Choosing among the T1 and T2′ conditions

Example 1: the molecule CH₅PS (SMILES CSP), in STO-3G

The molecule CH₅PS (SMILES CSP). Its nuclei are fixed at these points, in Å:
C 0.007 0.667 1.677
S −0.012 −0.715 0.483
P 0.04 0.358 −1.314
H4 0.196 0.226 2.649
H5 −0.956 1.167 1.675
H6 0.801 1.361 1.417
H7 0.709 −0.644 −2.011
H8 −1.202 −0.053 −1.805
We keep 20 electrons in 17 localized RHF/STO-3G orbitals, and freeze 22 core electrons. Filled in Hartree–Fock: 1 = σ(C–S), 2 = σ(C–H4), 3 = σ(C–H5), 4 = σ(C–H6), 5 = sp(S), 6 = p(S), 7 = σ(S–P), 8 = sp(P), 9 = σ(P–H7), 10 = σ(P–H8). Empty: 11 = σ*(C–S), 12 = σ*(C–H4), 13 = σ*(C–H5), 14 = σ*(C–H6), 15 = σ*(S–P), 16 = σ*(P–H7), 17 = σ*(P–H8).

H is the Hamiltonian in these orbitals, defined by its integrals rounded to doubles, and E₀ is its lowest singlet energy, in this finite basis and not the continuum. Energies are in millihartree, measured from the Hartree–Fock energy, rounded to −770.40482 hartree. Hartree–Fock means the solution that our iterations reach, which need not be the lowest. Bounds are proved, rounding errors included, and other numbers are only computed. The bounds are rounded outwards, and the windows between them come from the printed numbers. A solve can stop short of its optimum, usually by under 0.1 millihartree, so two solves of the same program can differ slightly.

A lower bound L comes from a semidefinite program that writes H − L as a sum of squares, plus terms that vanish at this electron number and spin. The P, Q and G conditions supply the squares O†O in which O is a sum of terms a_p a_q (P), of terms a†_p a†_q (Q), or of terms a†_p a_q and a constant (G). The T2′ condition supplies (C + u)†(C + u) + (C + v)(C + v)†, whose three-body parts cancel. Here C is a sum of cubic terms a†_p a_q a_r, and u and v are sums of single annihilators. The T1 condition supplies C†C + CC† with C a sum of terms a_p a_q a_r. For a singlet, T1 and T2′ each split by the spin of C, into a doublet and a quartet part. The quartet part of T2′ has no u or v, so it is plain T2. The dual program minimizes the energy over one- and two-electron density matrices that give the vanishing terms a zero mean and no allowed square a negative one. No real state need have these relaxed density matrices. A square's mean is a quadratic form in its coefficients, so each condition says that this form's matrix has no negative eigenvalue. To write it, we normal-order the terms with respect to Hartree–Fock, and count distinct products of spin-orbital operators as orthonormal.

An upper bound comes from a trial state, for which we try two or more choices of orbitals and starting point, suggested by a rough solve with the whole T2′ doublet, and keep the most promising. Apart from the bound, we compute the state's second-order perturbation correction, from a random sample of its terms if there are too many to sum.

A selected-CI trial state of about 500,000 determinants in localized orbitals gives E₀ ≤ −153.8, and second-order perturbation theory would lower its energy by 0.05. P, Q and G give E₀ ≥ −192.8, so the window between the bounds is 39.0 wide.

P, Q, G and the whole T2′ doublet give E₀ ≥ −154.7, a window of 0.9. All of T1 and the T2 quartet add less than 0.1 to that.

In full, the cubic conditions have 1632 rows (T1 doublet), 680 rows (T1 quartet), 4913 rows (T2′ doublet) and 2312 rows (T2 quartet), one for each independent cubic term. We now start again without them, and add only some at a time, chosen by where their three orbital indices lie. Each round tries several additions, and keeps the one that gains most per new row. We stop after nine rounds, or sooner if we have fewer than four additions to try, or if what is left to gain is under 3% of the rise from our first bound to the whole T2′ doublet's. The sets of orbitals are these.
set | what it holds | orbitals
occupied | the filled orbitals | 1–10
empty | the empty orbitals | 11–17
P | the orbitals that involve P | 7–10, 15–17
correlated | the orbitals whose occupation changes most in the trial state | 1, 7, 9–11, 15–17

Before trying a change, we find the lowest and the fifth-lowest eigenvalue of the enlarged matrix at the present relaxed density matrices, in thousandths. A negative eigenvalue is a violation, and any above −0.05 is shown as 0.

For each cubic condition we consider all its rows, those with a repeated index, and those with at least one, two or three indices in each set. A round's candidates are the ones that would add at least 20 rows and at least 25% to our cubic rows, with only one of each size for each condition. If there are more than nine, we make a quick estimate of the lowest eigenvalue with each, and try the six with the lowest ratio of that to √(new rows), and three others at random.

Round 1. We try 9 of the 43 candidates.
addition | new rows | lowest eigenvalue | fifth
(a) T1 doublet, all three indices in the P set | 112 | −6.7 | −4.1
(b) T1 doublet, in full | 1632 | −11.2 | −10.7
(c) T2′ doublet, at least two indices in the occupied set | 3100 | −22.5 | −16.9
(d) T2′ doublet, at least one index in the occupied set | 4570 | −27.8 | −21.7
(e) T2′ doublet, all three indices in the P set | 343 | −10.5 | −8.8
(f) T2′ doublet, at least one index in the correlated set | 4184 | −24.0 | −19.0
(g) T2′ doublet, a repeated index | 833 | −13.2 | −9.5
(h) T2′ doublet, in full | 4913 | −28.8 | −23.6
(i) T2 quartet, all three indices in the P set | 147 | −4.4 | −3.5
Gains (here and below, from the unrounded bounds), largest first: (h) 38.1, (d) 37.6, (c) 30.2, (f) 25.4, (b) 20.7, (g) 11.1, (e) 6.1, (i) 3.3, (a) 2.5.
We add (i), which gives E₀ ≥ −189.5, a window of 35.7.

Round 2, with 147 rows of T2 quartet. We try 9 of the 44 candidates.
addition | new rows | lowest eigenvalue | fifth
(a) T1 doublet, at least one index in the correlated set | 1392 | −8.0 | −6.7
(b) T2′ doublet, at least two indices in the occupied set | 3100 | −22.9 | −16.2
(c) T2′ doublet, at least one index in the occupied set | 4570 | −28.3 | −21.7
(d) T2′ doublet, all three indices in the P set | 343 | −3.8 | −2.6
(e) T2′ doublet, all three indices in the correlated set | 512 | −5.7 | −4.4
(f) T2′ doublet, at least one index in the correlated set | 4184 | −24.2 | −17.1
(g) T2′ doublet, a repeated index | 833 | −13.5 | −9.9
(h) T2′ doublet, in full | 4913 | −29.2 | −23.8
(i) T2 quartet, at least two indices in the empty set | 790 | −10.0 | −7.3
Gains, largest first: (h) 34.8, (c) 34.3, (b) 27.1, (f) 22.1, (g) 9.4, (i) 8.4, (a) 7.7, (d) 2.8, (e) 1.6.
We add (g), which gives E₀ ≥ −180.1, a window of 26.3.

Round 3, with 147 rows of T2 quartet and 833 rows of T2′ doublet. We try 9 of the 35 candidates.
addition | new rows | lowest eigenvalue | fifth
(a) T1 doublet, in full | 1632 | −5.7 | −5.2
(b) T2′ doublet, all three indices in the occupied set | 720 | −3.1 | −2.3
(c) T2′ doublet, at least two indices in the occupied set | 2610 | −14.7 | −10.2
(d) T2′ doublet, at least one index in the occupied set | 3870 | −15.7 | −11.3
(e) T2′ doublet, all three indices in the correlated set | 336 | −5.2 | −3.4
(f) T2′ doublet, at least two indices in the correlated set | 1848 | −9.9 | −7.4
(g) T2′ doublet, at least one index in the correlated set | 3576 | −13.7 | −10.1
(h) T2′ doublet, in full | 4080 | −16.2 | −11.8
(i) T2 quartet, at least one index in the correlated set | 1841 | −4.7 | −3.0
Gains, largest first: (h) 25.4, (d) 25.3, (c) 21.4, (g) 20.9, (f) 13.0, (a) 10.9, (i) 5.3, (e) 4.5, (b) 2.9.
We add (e), which gives E₀ ≥ −175.6, a window of 21.8.

Round 4, with 147 rows of T2 quartet and 1169 rows of T2′ doublet. We try 9 of the 33 candidates.
addition | new rows | lowest eigenvalue | fifth
(a) T1 doublet, at least two indices in the P set | 602 | −1.5 | −0.5
(b) T2′ doublet, at least two indices in the occupied set | 2442 | −10.8 | −6.3
(c) T2′ doublet, at least one index in the occupied set | 3558 | −12.4 | −9.8
(d) T2′ doublet, at least two indices in the empty set | 1302 | −11.7 | −5.5
(e) T2′ doublet, at least one index in the empty set | 3048 | −12.2 | −9.9
(f) T2′ doublet, at least two indices in the P set | 1170 | −3.3 | −2.6
(g) T2′ doublet, at least one index in the correlated set | 3240 | −9.7 | −7.6
(h) T2′ doublet, in full | 3744 | −12.6 | −10.1
(i) T2 quartet, at least two indices in the P set | 700 | −0.8 | −0.5
Gains, largest first: (h) 20.9, (c) 20.8, (e) 20.7, (b) 18.0, (d) 17.5, (g) 16.4, (f) 3.8, (i) 0.30, (a) 0.27.
We add (d), which gives E₀ ≥ −158.1, a window of 4.3.

Round 5, with 147 rows of T2 quartet and 2471 rows of T2′ doublet. We try 9 of the 23 candidates.
addition | new rows | lowest eigenvalue | fifth
(a) T1 doublet, at least two indices in the occupied set | 1030 | 0 | 0
(b) T1 doublet, in full | 1632 | −0.7 | −0.4
(c) T2′ doublet, in full | 2442 | −2.4 | −1.8
(d) T2′ doublet, at least one index in the empty set | 1746 | −2.3 | −1.5
(e) T2′ doublet, at least two indices in the P set | 774 | −1.2 | −0.8
(f) T2′ doublet, at least one index in the P set | 1962 | −1.6 | −1.2
(g) T2′ doublet, at least two indices in the correlated set | 900 | −1.4 | −0.9
(h) T2′ doublet, at least one index in the correlated set | 2052 | −2.0 | −1.5
(i) T2 quartet, at least two indices in the P set | 700 | −0.1 | 0
Gains, largest first: (c) 3.4, (d) 3.2, (h) 2.5, (f) 1.5, (g) 1.4, (e) 1.0, (b) 0.40, (a) 0.00, (i) 0.00.
We add (d), which gives E₀ ≥ −154.8, a window of 1.0.

Example 2: ethenethiol with its H4–C1–C2–S dihedral at 65°, in STO-3G

The definitions and methods carry over from above, with every symbol now referring to this example.

Ethenethiol (C₂H₄S, SMILES C=CS, with its heavy atoms numbered from the left), turned about its C1–C2 bond so that the dihedral H4–C1–C2–S is 65° (from 0°). Its nuclei are fixed at these points, in Å:
C1 0.219 −0.31 1.624
C2 0.27 0.465 0.555
S −0.21 0.006 −1.066
H4 0.823 −1.196 1.722
H5 −0.438 −0.078 2.444
H6 0.623 1.483 0.585
H7 −0.576 −1.24 −0.767
We keep 18 electrons in 16 localized RHF/STO-3G orbitals, and freeze 14 core electrons. Filled in Hartree–Fock: 1 = σ(C1–C2), 2 = π(C1–C2), 3 = σ(C1–H4), 4 = σ(C1–H5), 5 = σ(C2–S), 6 = σ(C2–H6), 7 = sp(S), 8 = p(S), 9 = σ(S–H7). Empty: 10 = σ*(C1–C2), 11 = π*(C1–C2), 12 = σ*(C1–H4), 13 = σ*(C1–H5), 14 = σ*(C2–S), 15 = σ*(C2–H6), 16 = σ*(S–H7).

Energies are in millihartree, measured from the Hartree–Fock energy, rounded to −470.14934 hartree.

A selected-CI trial state of about 1 million determinants in localized orbitals gives E₀ ≤ −211.2, and second-order perturbation theory would lower its energy by 0.06. P, Q and G give E₀ ≥ −271.8, so the window between the bounds is 60.6 wide.

P, Q, G and the whole T2′ doublet give E₀ ≥ −213.2, a window of 2.0. All of T1 and the T2 quartet add less than 0.1 to that.

In full, the cubic conditions have 1360 rows (T1 doublet), 560 rows (T1 quartet), 4096 rows (T2′ doublet) and 1920 rows (T2 quartet), one for each independent cubic term. The sets of orbitals are these.
set | what it holds | orbitals
occupied | the filled orbitals | 1–9
S | the orbitals that involve S | 5, 7–9, 14, 16
empty | the empty orbitals | 10–16
correlated | the orbitals whose occupation changes most in the trial state | 2, 5, 11, 14, 16

Round 1. We try 9 of the 53 candidates.
addition | new rows | lowest eigenvalue | fifth
(a) T2′ doublet, at least two indices in the occupied set | 2430 | −25.0 | −16.8
(b) T2′ doublet, at least one index in the occupied set | 3753 | −29.4 | −24.7
(c) T2′ doublet, all three indices in the empty set | 343 | −4.7 | −3.1
(d) T2′ doublet, at least two indices in the empty set | 1666 | −22.9 | −15.7
(e) T2′ doublet, at least one index in the empty set | 3367 | −32.0 | −23.7
(f) T2′ doublet, at least one index in the correlated set | 2765 | −29.1 | −20.5
(g) T2′ doublet, in full | 4096 | −33.5 | −27.8
(h) T2 quartet, all three indices in the correlated set | 50 | −2.0 | −0.3
(i) T2 quartet, at least two indices in the correlated set | 435 | −6.2 | −4.7
Gains (here and below, from the unrounded bounds), largest first: (g) 58.7, (b) 57.2, (e) 56.7, (a) 39.4, (d) 35.6, (f) 35.5, (i) 2.4, (c) 0.33, (h) 0.10.
We add (d), which gives E₀ ≥ −236.2, a window of 25.0.

Round 2, with 1666 rows of T2′ doublet. We try 9 of the 28 candidates.
addition | new rows | lowest eigenvalue | fifth
(a) T1 doublet, at least one index in the correlated set | 920 | −5.6 | −3.3
(b) T2′ doublet, all three indices in the occupied set | 729 | −5.4 | −3.2
(c) T2′ doublet, in full | 2430 | −13.3 | −8.6
(d) T2′ doublet, at least two indices in the S set | 880 | −6.6 | −4.3
(e) T2′ doublet, at least one index in the S set | 1930 | −10.1 | −5.9
(f) T2′ doublet, at least one index in the empty set | 1701 | −10.3 | −6.6
(g) T2′ doublet, at least two indices in the correlated set | 428 | −6.9 | −4.5
(h) T2′ doublet, at least one index in the correlated set | 1499 | −12.1 | −7.4
(i) T2 quartet, in full | 1920 | −4.7 | −2.7
Gains, largest first: (c) 23.0, (f) 21.1, (h) 15.3, (e) 10.8, (g) 6.9, (d) 6.8, (b) 6.6, (i) 3.9, (a) 2.0.
We add (g), which gives E₀ ≥ −229.3, a window of 18.1.

Round 3, with 2094 rows of T2′ doublet. We try 9 of the 23 candidates.
addition | new rows | lowest eigenvalue | fifth
(a) T1 doublet, at least two indices in the occupied set | 807 | −0.7 | −0.3
(b) T1 quartet, in full | 560 | −1.8 | −1.0
(c) T2′ doublet, all three indices in the occupied set | 637 | −3.1 | −2.1
(d) T2′ doublet, in full | 2002 | −6.3 | −5.1
(e) T2′ doublet, at least two indices in the S set | 666 | −3.1 | −2.0
(f) T2′ doublet, at least one index in the S set | 1554 | −4.2 | −3.2
(g) T2′ doublet, at least one index in the empty set | 1365 | −5.1 | −3.8
(h) T2′ doublet, at least one index in the correlated set | 1071 | −4.6 | −3.3
(i) T2 quartet, at least two indices in the S set | 600 | −1.0 | −0.5
Gains, largest first: (d) 16.1, (g) 14.9, (h) 8.3, (f) 6.9, (c) 5.0, (e) 4.1, (b) 0.55, (i) 0.31, (a) 0.09.
We add (g), which gives E₀ ≥ −214.4, a window of 3.2.

Example 3: [HS···CH₃···SH]⁻ with C 1.91 Å from S5 and 3.01 Å from S7 (singlet), in the valence orbitals of 6-31G

The definitions and methods carry over from above, with every symbol now referring to this example.

The reacting complex [HS···CH₃···SH]⁻, with C 1.91 Å from S5 and 3.01 Å from S7, in a straight line. Its nuclei are fixed at these points, in Å:
C −0.012 0.454 0
H2 −1.048 0.15 0
H3 0.517 0.192 −0.904
H4 0.517 0.192 0.904
S5 −0.064 2.363 0
H6 1.26 2.454 0
S7 0.069 −2.555 0
H8 −1.255 −2.646 0
We keep 22 electrons in 17 localized RHF/6-31G valence orbitals, freeze 22 core electrons and leave out everything beyond the span of the intrinsic atomic orbitals (built on a minimal ANO-RCC basis). Filled in Hartree–Fock: 1 = σ(C–H2), 2 = σ(C–H3), 3 = σ(C–H4), 4 = σ(C–S5), 5 = sp(S5), 6 = pz(S5), 7 = σ(S5–H6), 8 = s(S7), 9 = p(S7), 10 = pz(S7), 11 = σ(S7–H8). Empty: 12 = σ*(C–H2), 13 = σ*(C–H3), 14 = σ*(C–H4), 15 = σ*(C–S5), 16 = σ*(S5–H6), 17 = σ*(S7–H8).

Energies are in millihartree, measured from the Hartree–Fock energy, rounded to −835.72396 hartree.

A selected-CI trial state of about 500,000 determinants in localized orbitals gives E₀ ≤ −120.2, and second-order perturbation theory would lower its energy by less than 0.01. P, Q and G give E₀ ≥ −145.3, so the window between the bounds is 25.1 wide.

P, Q, G and the whole T2′ doublet give E₀ ≥ −120.7, a window of 0.5. All of T1 and the T2 quartet add less than 0.1 to that.

In full, the cubic conditions have 1632 rows (T1 doublet), 680 rows (T1 quartet), 4913 rows (T2′ doublet) and 2312 rows (T2 quartet), one for each independent cubic term. The sets of orbitals are these.
set | what it holds | orbitals
occupied | the filled orbitals | 1–11
S5 | the orbitals that involve S5 | 4–7, 15, 16
empty | the empty orbitals | 12–17
correlated | the orbitals whose occupation changes most in the trial state | 4, 7, 15–17

Round 1. We try 9 of the 42 candidates.
addition | new rows | lowest eigenvalue | fifth
(a) T1 doublet, all three indices in the empty set | 70 | 0 | 0
(b) T1 doublet, at least one index in the correlated set | 1060 | −8.0 | −5.8
(c) T2′ doublet, at least one index in the occupied set | 4697 | −25.4 | −17.3
(d) T2′ doublet, all three indices in the empty set | 216 | −2.9 | −2.1
(e) T2′ doublet, at least two indices in the empty set | 1404 | −19.0 | −10.6
(f) T2′ doublet, at least one index in the empty set | 3582 | −22.3 | −18.4
(g) T2′ doublet, a repeated index | 833 | −11.7 | −8.5
(h) T2′ doublet, in full | 4913 | −25.6 | −18.7
(i) T2 quartet, at least two indices in the empty set | 651 | −9.3 | −6.8
Gains (here and below, from the unrounded bounds), largest first: (h) 24.6, (c) 24.3, (f) 24.3, (e) 19.3, (i) 8.3, (g) 8.0, (b) 5.8, (d) 0.21, (a) 0.01.
We add (e), which gives E₀ ≥ −126.0, a window of 5.8.

Round 2, with 1404 rows of T2′ doublet. We try 9 of the 28 candidates.
addition | new rows | lowest eigenvalue | fifth
(a) T1 doublet, all three indices in the occupied set | 440 | 0 | 0
(b) T1 doublet, at least one index in the occupied set | 1562 | −1.9 | −1.0
(c) T2′ doublet, in full | 3509 | −4.0 | −3.0
(d) T2′ doublet, at least two indices in the S5 set | 1024 | −2.1 | −1.5
(e) T2′ doublet, at least one index in the S5 set | 2578 | −3.4 | −2.3
(f) T2′ doublet, at least two indices in the correlated set | 512 | −1.8 | −1.1
(g) T2′ doublet, at least one index in the correlated set | 2051 | −3.3 | −2.2
(h) T2′ doublet, a repeated index | 539 | −2.4 | −1.4
(i) T2 quartet, at least two indices in the empty set | 651 | −0.9 | −0.3
Gains, largest first: (c) 5.2, (e) 3.3, (g) 3.3, (h) 3.1, (d) 2.3, (f) 1.5, (b) 1.1, (i) 0.21, (a) 0.00.
We add (h), which gives E₀ ≥ −122.9, a window of 2.7.

Round 3, with 1943 rows of T2′ doublet. We try 9 of the 22 candidates.
addition | new rows | lowest eigenvalue | fifth
(a) T2′ doublet, all three indices in the occupied set | 990 | −0.6 | −0.2
(b) T2′ doublet, in full | 2970 | −2.2 | −1.3
(c) T2′ doublet, at least two indices in the S5 set | 828 | −1.2 | −0.6
(d) T2′ doublet, at least one index in the S5 set | 2256 | −2.0 | −1.1
(e) T2′ doublet, at least one index in the empty set | 1980 | −2.1 | −1.1
(f) T2′ doublet, at least one index in the correlated set | 1818 | −1.9 | −1.1
(g) T2 quartet, all three indices in the occupied set | 605 | 0 | 0
(h) T2 quartet, at least two indices in the occupied set | 1661 | −0.2 | −0.1
(i) T2 quartet, in full | 2312 | −0.5 | −0.3
Gains, largest first: (b) 2.2, (e) 2.1, (d) 1.4, (f) 1.4, (c) 0.74, (a) 0.37, (i) 0.28, (h) 0.01, (g) 0.00.
We add (e), which gives E₀ ≥ −120.8, a window of 0.6.